Grand potential of free fermions on a three-dimensional net with coordination 4, 6 and 8 at T = 1

The infinite net has sites A, B, C and D in each cell (r₁,r₂,r₃). The bonds are A–C(−1,0,0), A–C(−1,−1,0), A–D, A–D(0,−1,−1), B–C, B–C(0,−1,0), B–D, B–D(0,−1,0), B–D(0,0,−1), B–D(0,−1,−1), D–D(0,0,1) and their translates, where a bare letter means cell 0. Spinless fermions hop with the one-particle matrix h, whose elements are −1 on every bond, at zero chemical potential. With Boltzmann's constant 1, bound W = −T ln 2 − Ω, where Ω is the grand potential per site.

Bounds are rounded outwards (lower ones down, upper ones up), and the gaps between them come from the printed numbers.

Over h's eigenvalues ε, Ω = ⟨ε⟩/2 − T⟨ln 2cosh(ε/2T)⟩. So W is the mean of g(x) = ln cosh((1/2)√x) over the spectrum of x = h². As a sum of T ln(1 + x/ν²) over Matsubara frequencies ν, g has derivatives of alternating sign. The absolute entries of h map the site weights (1, 2, 1, 2) to (6, 10, 6, 14), at most 7 times as much, so x ≤ 49.

Summing the squares in a row of hᵏ gives the diagonal of h²ᵏ.
At A, h²: 4×1² = 4; h⁴: 4² + 2×2² + 16×1² = 40; h⁶: 2×12² + 2×8² + 2×5² + 8×3² + 15×2² + 32×1² = 630.
At B, h²: 6×1² = 6; h⁴: 6² + 2×3² + 4×2² + 20×1² = 90; h⁶: 2×17² + 2×16² + 2×12² + 4×5² + 9×4² + 6×3² + 17×2² + 34×1² = 1778.
At C, h²: 4×1² = 4; h⁴: 4² + 4×2² + 8×1² = 40; h⁶: 2×12² + 2×8² + 2×4² + 8×3² + 10×2² + 36×1² = 596; h⁸: 40² + 2×39² + 4×26² + 2×24² + 2×20² + 2×18² + 2×9² + 6×7² + 14×6² + 4×5² + 12×4² + 24×3² + 24×2² + 58×1² = 11568.
At D, h²: 8×1² = 8; h⁴: 8² + 8×2² + 24×1² = 120; h⁶: 2×17² + 2×16² + 2×15² + 2×12² + 8² + 2×6² + 6×5² + 12×4² + 6×3² + 16×2² + 36×1² = 2460.

For k = 0, 1, …, the moments mₖ = ⟨xᵏ⟩ begin 1, 11/2, 145/2, 1366, 63185/2, 1652541/2, 23304164, 1379579709/2. The means of (49 − x)xᵏ begin 87/2, 197, 4373/2, 70683/2, 721762, 34366181/2.

A Gauss, Radau or Lobatto rule replaces the spectrum by a few weighted nodes with the same moments up to order K, fixing none, one or both ends of x's range as nodes. The others are the roots of a polynomial that is orthogonal under the weight which vanishes at those ends. The rule integrates a Hermite interpolant of g, whose remainder has one sign, so rules with a node at 0 give lower bounds and the others upper bounds.
K = 1: Lobatto gives (87/98) g(0) + (11/98) g(49), so W ≥ 0.315.
   Gauss gives g(11/2), so W ≤ 0.571.
K = 2: Radau gives (169/290) g(0) + (121/290) g(145/11), so W ≥ 0.479.
   Radau gives 0.97816 g(394/87) + (169/7738) g(49) ≈ 0.4728 + 0.0613, so W ≤ 0.535.
K = 3: Lobatto gives 0.5255 g(0) + 0.4683 g(4373/394) + 0.006168 g(49) ≈ 0 + 0.472 + 0.017, so W ≥ 0.489.
   Gauss, from the roots of 169x² − 3869x + 9027, gives 0.8375048 g(2.636877) + 0.1624952 g(20.25661) ≈ 0.250171 + 0.254835, so W ≤ 0.506.
K = 4: Radau, from the roots of 9027x² − 298895x + 1698001, gives 0.4173 g(0) + 0.51499 g(7.2828) + 0.067734 g(25.828) ≈ 0 + 0.37147 + 0.12559, so W ≥ 0.4970.
   Radau, from the roots of 7265x² − 142789x + 281483, gives 0.78894 g(2.223) + 0.20893 g(17.43) + 0.0021305 g(49) ≈ 0.2015 + 0.2945 + 0.0060, so W ≤ 0.5020.
K = 5: Lobatto, from the roots of x² − 29.7562x + 150.865, gives 0.3906 g(0) + 0.51826 g(6.4821) + 0.09046 g(23.27) + 0.0007171 g(49) ≈ 0 + 0.3396 + 0.1562 + 0.0020, so W ≥ 0.4978.
   Gauss, from the roots of 354268x³ − 14869607x² + 138509611x − 167686441, gives 0.6581 g(1.420) + 0.3051 g(11.46) + 0.03675 g(29.09) ≈ 0.1105 + 0.3151 + 0.0738, so W ≤ 0.4994.

Gaps are relative to the last row's midpoint, W ≈ 0.499, and some odd K are skipped.
K | W ≥ | W ≤ | gap/W
6 | 0.49866 | 0.49915 | 0.098%
7 | 0.49874 | 0.49891 | 0.034%
8 | 0.498821 | 0.498874 | 0.011%
10 | 0.4988393 | 0.4988455 | 0.0012%
12 | 0.49884127 | 0.49884198 | 0.00014%
13 | 0.49884139 | 0.49884164 | 5.0×10⁻⁵%
These rules and 14 exact moments took 0.6 s. The high-temperature series begins 11/16 − 145/384 + 683/1440 − 214829/258048 ≈ −0.04831, with growing terms from the second on. At K = 8, knowing only x ≤ 98 gives W ≤ 0.498887, and having no ceiling W ≤ 0.498901, which multiply the gap by 1.2 and 1.5.

Now reverse the hopping's sign on the bond B–C and its translates.
At A, h²: 4×1² = 4; h⁴: 4² + 2² + 16×1² = 36; h⁶: 2×12² + 2×6² + 2×5² + 2×3² + 11×2² + 38×1² = 510.
At B, h²: 6×1² = 6; h⁴: 6² + 3×2² + 22×1² = 70; h⁶: 2×15² + 2×14² + 2×6² + 2×5² + 5×4² + 4×3² + 19×2² + 38×1² = 1194.
At C, h²: 4×1² = 4; h⁴: 4² + 8×1² = 24; h⁶: 4×6² + 2×3² + 4×2² + 42×1² = 220.
At D, h²: 8×1² = 8; h⁴: 8² + 6×2² + 24×1² = 112; h⁶: 4×15² + 2×14² + 2×12² + 8² + 2×6² + 4×5² + 10×4² + 4×3² + 12×2² + 40×1² = 2100.
The moments become 1, 11/2, 121/2, 1006, 42577/2, 1027961/2, …, first differing at m₂. With the same K for both models, it takes K = 3 to prove that this lowers Ω, by W ≥ 0.510 against the old bound, W ≤ 0.506.